Order of two Bloch levels at k = (1/2, 1/2, 0) in a body-centred orthorhombic lattice with space group Ima2

A particle in the infinite continuum has H = −∇² + V, with

V = C₁ + 1.5 C₂ − 1.5 C₃
C₁ = cos y cos z
C₂ = cos y sin z
C₃ = sin x sin 2y cos z

The coordinates are the phases bᵢ·r of the conventional cell's reciprocal basis, so ∇² = ∂x² + 0.75∂y² + 1.25∂z², with energies in units of ħ²b₁²/2m. Reciprocal vectors G = (h, j, l) have integer entries with h + j + l even, and |G|² = h² + 0.75j² + 1.25l².

At Bloch vector k = (1/2, 1/2, 0), sector A is even under (x, y, z) → (−x, −y, z). Sector B is odd under (−x, −y, z). Bound their lowest levels, E_A and E_B, and Δ = E_B − E_A.

Bounds are rounded outwards (lower ones down, upper ones up), and each term in a sum's upper bound is rounded up. Percentages and bounds on Δ come from the printed numbers.

Term by term V ≥ −(1×1 + 1.5×1 + 1.5×1) = −4, and subdividing the cell proves V ≥ v = −2.55.

Sector A has symmetrized waves of kinetic energy 0.4375, 1.6875, 1.6875, …, of which eight are needed.

function | kinetic energy t | mean square
f₁ = cos(x/2 + y/2) | 0.4375 | 1/2
f₂ = cos(x/2 − y/2) cos z | 1.6875 | 1/4
f₃ = cos(x/2 − y/2) sin z | 1.6875 | 1/4
f₄ = cos(x/2 + 3y/2) cos z | 3.1875 | 1/4
f₅ = cos(x/2 + 3y/2) sin z | 3.1875 | 1/4
f₆ = cos(3x/2 − 3y/2) cos z | 5.1875 | 1/4
f₇ = cos(x/2 − 5y/2) cos z | 6.1875 | 1/4
f₈ = cos(3x/2 + 5y/2) cos z | 8.1875 | 1/4

C₁f₁ = (1/2) f₂ + (1/2) f₄
C₂f₁ = (1/2) f₃ + (1/2) f₅
C₃f₁ = −(1/4) f₄ + (1/4) f₆ + (1/4) f₇ − (1/4) f₈
Vf₁ = 0.5 f₂ + 0.75 f₃ + 0.875 f₄ + 0.75 f₅ − 0.375 f₆ − 0.375 f₇ + 0.375 f₈

So f₁ has energy θ = 0.4375, and squared couplings (after normalization) w₂ = 0.5²/2 = 0.125, w₃ = 0.75²/2 = 0.28125, w₄ = 0.875²/2 = 0.3828125, w₅ = 0.75²/2 = 0.28125, w₆ = 0.375²/2 = 0.0703125, w₇ = 0.375²/2 = 0.0703125 and w₈ = 0.375²/2 = 0.0703125. W = V − v is nonnegative with mean 2.55 in f₁, so Cauchy–Schwarz gives W ≥ |Wf₁⟩⟨Wf₁|/⟨f₁, Wf₁⟩ (Aronszajn). This rank-one term lifts the lowest level of −∇² + v from −2.1125 to at least E, for any E between that and the next level, −0.8625, at which Σ w/(t + v − E) ≤ 2.55²/(E + 2.1125) − 2.55. At E = −1.01 the left side is 0.40625/0.1475 + 0.6640625/1.6475 + 0.0703125/3.6475 + 0.0703125/4.6475 + 0.0703125/6.6475 ≤ 2.755 + 0.404 + 0.020 + 0.016 + 0.011 = 3.206 and the right is at least 3.347, so E_A ≥ −1.01. V averages 0 in f₃, so f₁ + u f₃ has energy (0.4375 + 0.75 u + 0.84375 u²)/(1 + 0.5 u²), and u = −0.52 gives E_A ≤ 0.25.

Sector B starts at t = 0.4375, 1.6875, 1.6875, …, of which eight are needed.

function | t | mean square
g₁ = sin(x/2 + y/2) | 0.4375 | 1/2
g₂ = sin(x/2 − y/2) sin z | 1.6875 | 1/4
g₃ = sin(x/2 − y/2) cos z | 1.6875 | 1/4
g₄ = sin(x/2 + 3y/2) sin z | 3.1875 | 1/4
g₅ = sin(x/2 + 3y/2) cos z | 3.1875 | 1/4
g₆ = sin(3x/2 − 3y/2) cos z | 5.1875 | 1/4
g₇ = sin(x/2 − 5y/2) cos z | 6.1875 | 1/4
g₈ = sin(3x/2 + 5y/2) cos z | 8.1875 | 1/4

C₁g₁ = (1/2) g₃ + (1/2) g₅
C₂g₁ = (1/2) g₂ + (1/2) g₄
C₃g₁ = (1/4) g₅ + (1/4) g₆ − (1/4) g₇ − (1/4) g₈
Vg₁ = 0.75 g₂ + 0.5 g₃ + 0.75 g₄ + 0.125 g₅ − 0.375 g₆ + 0.375 g₇ + 0.375 g₈

Here θ = 0.4375, and w₂ = 0.75²/2 = 0.28125, w₃ = 0.5²/2 = 0.125, w₄ = 0.75²/2 = 0.28125, w₅ = 0.125²/2 = 0.0078125, w₆ = 0.375²/2 = 0.0703125, w₇ = 0.375²/2 = 0.0703125 and w₈ = 0.375²/2 = 0.0703125. Now W has mean 2.55, and E = −1 lies between −2.1125 and −0.8625. The sum is 0.40625/0.1375 + 0.2890625/1.6375 + 0.0703125/3.6375 + 0.0703125/4.6375 + 0.0703125/6.6375 ≤ 2.955 + 0.177 + 0.020 + 0.016 + 0.011 = 3.179, against 2.55²/1.1125 − 2.55 ≥ 3.294, so E_B ≥ −1. V averages 0 in g₂, so g₁ + u g₂ has energy (0.4375 + 0.75 u + 0.84375 u²)/(1 + 0.5 u²), and u = −0.52 gives E_B ≤ 0.25.

So far −1.25 ≤ Δ ≤ 1.26, which leaves the order open. Now let P project on a sector's n functions of least kinetic energy, listed above or not. Ritz's upper bound ignores the rest. Schur's lower bound keeps the couplings to them, but lowers V to −2.55 among them. Aronszajn's lowers W = V + 2.55 ≥ 0 to WP(PWP)⁻¹PW, and also bounds the second level, which Temple's inequality needs.

sector | n | Ritz (upper) | Schur | Aronszajn | Temple | (upper − best lower)/splitting | time
A | 1 | 0.44 | −1.20 | −1.01 | no bound | 2306% | 3 ms
A | 3 | 0.17 | −0.77 | −0.65 | no bound | 1304% | 2 ms
A | 7 | −0.025 | −0.130 | −0.116 | −0.387 | 145% | 2 ms
A | 17 | −0.068 | −0.093 | −0.092 | −0.180 | 38% | 4 ms
A | 38 | −0.0838 | −0.0863 | −0.0862 | −0.1029 | 3.8% | 7 ms
A | 87 | −0.085793 | −0.085848 | −0.085847 | −0.086536 | 0.086% | 16 ms
A | 192 | −0.08584119 | −0.08584154 | −0.08584154 | −0.08584926 | 0.00056% | 59 ms
B | 1 | 0.44 | −1.16 | −1.00 | no bound | 2290% | 4 ms
B | 3 | 0.17 | −0.93 | −0.68 | no bound | 1352% | 4 ms
B | 7 | 0.039 | −0.063 | −0.053 | −0.387 | 146% | 4 ms
B | 17 | 0.001 | −0.034 | −0.032 | −0.169 | 52% | 6 ms
B | 38 | −0.0210 | −0.0234 | −0.0233 | −0.0430 | 3.7% | 8 ms
B | 87 | −0.022913 | −0.022969 | −0.022968 | −0.023887 | 0.087% | 20 ms
B | 192 | −0.02296271 | −0.02296306 | −0.02296306 | −0.02297285 | 0.00056% | 63 ms

Hence 0.06287813 ≤ Δ ≤ 0.06287883, and A is lower. Among all the levels at this k (uncertified), E_A is band 1 and E_B is band 2.

First-order perturbation theory gives Δ = 0, missing the splitting. Second order gives 0.4375 − 0.40625/1.25 − 0.6640625/2.75 − 0.0703125/4.75 − 0.0703125/5.75 − 0.0703125/7.75 ≈ −0.16508 for A, which is provably too low, by about 126% of |Δ|. For B it gives 0.4375 − 0.40625/1.25 − 0.2890625/2.75 − 0.0703125/4.75 − 0.0703125/5.75 − 0.0703125/7.75 ≈ −0.02872, which is provably too low, by about 9.2% of |Δ|.

Against E_A ≈ −0.0858, at n = 7 the Ritz value, −0.0258, is 0.0600 too high and the Schur bound, −0.1298, is 0.0440 too low. The omitted part of the state has mean kinetic energy 6.0 and mean potential −0.4 (uncertified), where the bound assumes −2.55. Giving every omitted function the least of their kinetic energies, 3.6875, makes the Schur bound −0.3029, which multiplies its error by 4.9. Using the floor −4 instead makes the Schur bound −0.4829, which multiplies its error by 9.0.